Bounds on the spin states of a linear σ bridge between a t₂g¹ ion with an empty e_g orbital and an e_g¹ ion

The cluster has seven orbitals and four electrons, with model parameters in eV:
- ion A: orbitals xz, yz, xy and z² at ε = −2, with z² raised by 1.5; U = 6, J = 1
- ligand L: orbital z at ε = 0; no interaction
- ion B: orbitals z² and x²−y² at ε = −1, with z² raised by 1; U = 6, J = 1
Each atom has Σ εᵢnᵢ + U Σ nᵢ↑nᵢ↓, plus Kanamori's (U − 5J/2)nᵢnⱼ − 2J Sᵢ·Sⱼ + J(c†ᵢ↑c†ᵢ↓cⱼ↓cⱼ↑ + h.c.) for each pair of its orbitals. The hopping −t Σσ (c†ᵢσ cⱼσ + h.c.) has t = 0.6 for A(z²)–L(z) and B(z²)–L(z).

E(S) is this finite model's lowest energy with total spin S, measured from −3 eV, the rounded minimum without hopping. Which spin is lowest, and how much of the Hilbert space does a proof need?

Bounds are rounded outwards (lower ones down, upper ones up, after a tiny safety margin that can shift even round values). Unless stated otherwise, differences and percentages come from the printed numbers, and those marked ≤ are rounded up.

Write n(s) for an atom with n electrons and spin s. The atomic multiplets used below are
- A: 1(1/2) at −2; 2(1) at 0.5; 2(0) at 2.5; 3(1/2) at 6, 7.268 and 10.732
- L: 0 for any filling
- B: 1(1/2) at −1; 2(1) at 2; 2(0) at 4; 3(1/2) at 12

Sort the states of spin S into classes by the multiplet on each atom. If a state's parts have lengths xₖ, then ⟨H⟩ ≥ Σ fₖxₖ² − 2Σ τₖₗxₖxₗ, where fₖ is class k's atomic energy and τₖₗ, for l < k, is the norm of the hopping between two classes. So this comparison matrix's lowest eigenvalue bounds E(S) from below. H also conserves the parity of the electron count in each of {A(z²), L(z), B(z²)}, A(xz), A(yz), A(xy) and B(x²−y²), so each parity sector can have its own matrix, and E(S) is at least the least of their bounds. Numerically a lowest state lies in (even, even, odd, even, odd) for S = 0 and (even, odd, even, even, odd) for S = 1. There the matrix has 11 classes for S = 0 and 12 classes for S = 1.

class | A L B | f | τ to earlier rows, S = 0 | τ to earlier rows, S = 1 | x² at the bound, S = 0 | true weight
1 | 1(1/2) 2(0) 1(1/2) | 0 | – | – | 0.877 | 0.877
2 | 2(1) 1(1/2) 1(1/2) | 2.5 | 0.735 to 1 | 0.735 to 1 | 0.062 | 0.062
3 | 1(1/2) 1(1/2) 2(1) | 3 | 0.735 to 1 | 0.735 to 1 | 0.045 | 0.045
4 | 2(0) 1(1/2) 1(1/2) | 4.5 | 0.424 to 1 | 0.424 to 1 | 0.007 | 0.007
5 | 1(1/2) 1(1/2) 2(0) | 5 | 0.424 to 1 | 0.424 to 1 | 0.006 | 0.006
6 | 2(1) 0(0) 2(1) | 5.5 | 0.600 to 2, 0.600 to 3 | 0.600 to 2, 0.600 to 3 | 0.002 | 0.002
7 | 2(0) 0(0) 2(1) | 7.5 | no such state | 0.600 to 3, 0.600 to 4 | – | –
8 | 2(1) 0(0) 2(0) | 7.5 | no such state | 0.600 to 2, 0.600 to 5 | – | –
9 | 3(1/2) 0(0) 1(1/2) | 8 | – | – | <10⁻⁵ | <10⁻⁵
10 | 3(1/2) 0(0) 1(1/2) | 9.268 | 0.338 to 2, 0.195 to 4 | 0.338 to 2, 0.195 to 4 | 0.0001 | 0.0001
11 | 2(0) 0(0) 2(0) | 9.5 | 0.600 to 4, 0.600 to 5 | no such state | 0.00009 | 0.00009
12 | 3(1/2) 0(0) 1(1/2) | 12.732 | 0.653 to 2, 0.377 to 4 | 0.653 to 2, 0.377 to 4 | 0.0002 | 0.0002
13 | 1(1/2) 0(0) 3(1/2) | 13 | 0.735 to 3, 0.424 to 5 | 0.735 to 3, 0.424 to 5 | 0.0002 | 0.0002

With their entries unrounded, the matrices' lowest eigenvalues are at least −0.43294 and −0.44086. Next, keep all states below a cut in f. Alone they give an upper bound. Keeping their coupling to the rest, whose own block is replaced by floors from its comparison matrix, gives a lower bound. For S = 0 the cuts keep 3, 17, 63, 119 and 175 of 196 states. The last row is a verified diagonalization, and the others took 0.7 s in all.

method | E(0) | E(1)
classes by charge alone | ≥ −0.7754 | ≥ −0.8226
classes by multiplet | ≥ −0.4330 | ≥ −0.4409
classes by multiplet and parity | ≥ −0.4330 | ≥ −0.4409
cut at 1 eV | [−0.433, 0.001] | [−0.441, 0.001]
cut at 3 eV | [−0.433, −0.199] | [−0.441, −0.199]
cut at 6 eV | [−0.4330, −0.4256] | [−0.4319, −0.4215]
cut at 10 eV | [−0.4330, −0.4275] | [−0.4319, −0.4264]
cut at 16 eV | [−0.4330, −0.4329] | [−0.4319, −0.4318]
all states | [−0.43294, −0.43293] | [−0.43186, −0.43185]

For S = 0 the multiplet bound in the sector shown is tight to 10⁻⁶ eV before rounding. The ground state is a singlet, as the same diagonalization puts the spins not shown at or above 0.823 eV, and the triplet is 1.07 to 1.09 meV higher. Given its upper bound, the rows down to the cut at 6 eV already exclude the other spin shown. Comparing the bounds by multiplet and parity with each other would wrongly favour S = 1.

With every hopping scaled, the bound by multiplet and parity and a numerical eigenvector give these brackets.

factor | E(0) | E(1) | width/|E(0)|
0.25 | [−0.02932, −0.02931] | [−0.02937, −0.02931] | ≤0.04%
0.5 | [−0.11520, −0.11519] | [−0.11584, −0.11509] | ≤0.01%
1.5 | [−0.89705, −0.89704] | [−0.927, −0.893] | ≤0.01%
2 | [−1.45896, −1.45895] | [−1.524, −1.452] | ≤0.01%